Three-photon Rabi model with a Kerr term: can a converged truncation be trusted?

A doublet (σz = ±1, σ₊ = σ₋† = |↑⟩⟨↓|) couples to an untruncated oscillator a. In units of a's quantum,
H = a†a + 1.5σz + 0.0125a†²a² + 0.1(a³ + a†³)(σ₊ + σ₋).
Among the states that H connects to |0,↓⟩ (no quanta), the lowest level seems to settle when a few are kept. Is that plateau the sector's ground energy?

Bounds are rounded outwards (lower ones down, upper ones up). Gaps and percentages come from the printed numbers, and the percentage for the plateau is rounded up.

a³σ₊ annihilates |0,↓⟩, and a†³σ₊ and a†³σ₋ alternately generate |0,↓⟩, |3,↑⟩, |6,↓⟩, |9,↑⟩, |12,↓⟩, …. In this chain d(n) = ⟨n|H|n⟩ and β(n) = ⟨n−1|H|n⟩², counting sites from 0.
|6j,↓⟩: d(2j) = 6j − 1.5 + 0.0125(6j)(6j−1) = 0.45j² + 5.925j − 1.5, β(2j) = 0.01(6j)(6j−1)(6j−2).
|6j+3,↑⟩: d(2j+1) = (6j+3) + 1.5 + 0.0125(6j+3)(6j+2) = 0.45j² + 6.375j + 4.575, β(2j+1) = 0.01(6j+3)(6j+2)(6j+1).
Thus d = −1.5, 4.575, 4.875, 11.4, 12.15, 19.125, 20.325, 27.75, … and β = 0, 0.06, 1.2, 5.04, 13.2, 27.3, 48.96, 79.8, ….

Cut after sites 1, 2, 3, 4, 6 and 8, the chain gives the upper bounds −1.50986053, −1.51017425, −1.51019537, −1.51019720, −1.51019745 and −1.51019745.

Further along, a flat wave of alternating sign has about this energy:
n | (d(n) + d(n+1))/2 | β(n+1) | β(n+2) | mean d minus both √β
2 | 8.1375 | 5.04 | 13.2 | 2.26
4 | 15.6375 | 27.3 | 48.96 | 3.42
10 | 43.5375 | 327.36 | 428.4 | 4.75
20 | 108.0375 | 2382.66 | 2745.6 | 6.83
40 | 304.5375 | 18157.26 | 19530 | 30.0
100 | 1434.0375 | 275433.06 | 283723.2 | 377
200 | 5116.5375 | 2181666.06 | 2214445.2 | 2151
400 | 19231.5375 | 17366532.06 | 17496889.2 | 10881

For any weight q > 0, a link can lower the energy by at most qψ(n)² + (β/q)ψ(n−1)², by a completed square. So H ≥ diag R, with R(n) = d(n) − q(n) − β(n+1)/q(n+1) and q(0) = 0. The weights q(2j) = 0.0125(6j)(6j−1) and q(2j+1) = 0.0125(6j+3)(6j+2) give
R(2j) = 0.45j² + 5.925j − 1.5 − 0.0125(6j)(6j−1) − 0.8(6j+1) = 1.2j − 2.3,
R(2j+1) = 0.45j² + 6.375j + 4.575 − 0.0125(6j+3)(6j+2) − 0.8(6j+4) = 1.2j + 1.3.
So the lowest energy is E ≥ R(0) = −2.3.

Now keep up to 8 sites exact. Beyond site 7, R(n) ≥ R(8) = 2.5 ≥ x = −1.51021, so there the pivots of H − x, eliminated inwards by p(n) = d(n) − x − β(n+1)/p(n+1), are at least q(n). From q(8) = 6.9, rounding down:
p(7): 29.26021 − 121.44/6.9 → 11.66021
p(6): 21.83521 − 79.8/11.66021 → 14.99142
p(5): 20.63521 − 48.96/14.99142 → 17.36934
p(4): 13.66021 − 27.3/17.36934 → 12.08847
p(3): 12.91021 − 13.2/12.08847 → 11.81826
p(2): 6.38521 − 5.04/11.81826 → 5.95875
p(1): 6.08521 − 1.2/5.95875 → 5.88382
p(0): 0.01021 − 0.06/5.88382 → 0.00001
All are positive, so E ≥ −1.51021. Each row below is a separate certificate, whose pivots keep more digits than the worked ones. With S = d(0) − E ≈ 0.0102:
last site kept | lower (pivots) | upper (chain cut there) | gap/S | time
1 | −1.521 | −1.509 | 1.2 | 5 ms
2 | −1.5132 | −1.5101 | 0.30 | 5 ms
3 | −1.510237 | −1.510195 | 0.0041 | 5 ms
4 | −1.5102061 | −1.5101972 | 8.7e-4 | 5 ms
6 | −1.51019757 | −1.51019745 | 1.2e-5 | 5 ms
7 | −1.510197470 | −1.510197458 | 1.2e-6 | 5 ms

So the plateau is the lowest level, to within 0.0002% of S. The last trial state peaks on site 0, |0,↓⟩, with ⟨a†a⟩ ≈ 0.00556 and ⟨σz⟩ ≈ −0.997 (uncertified). The first bound is short by 7743% of S.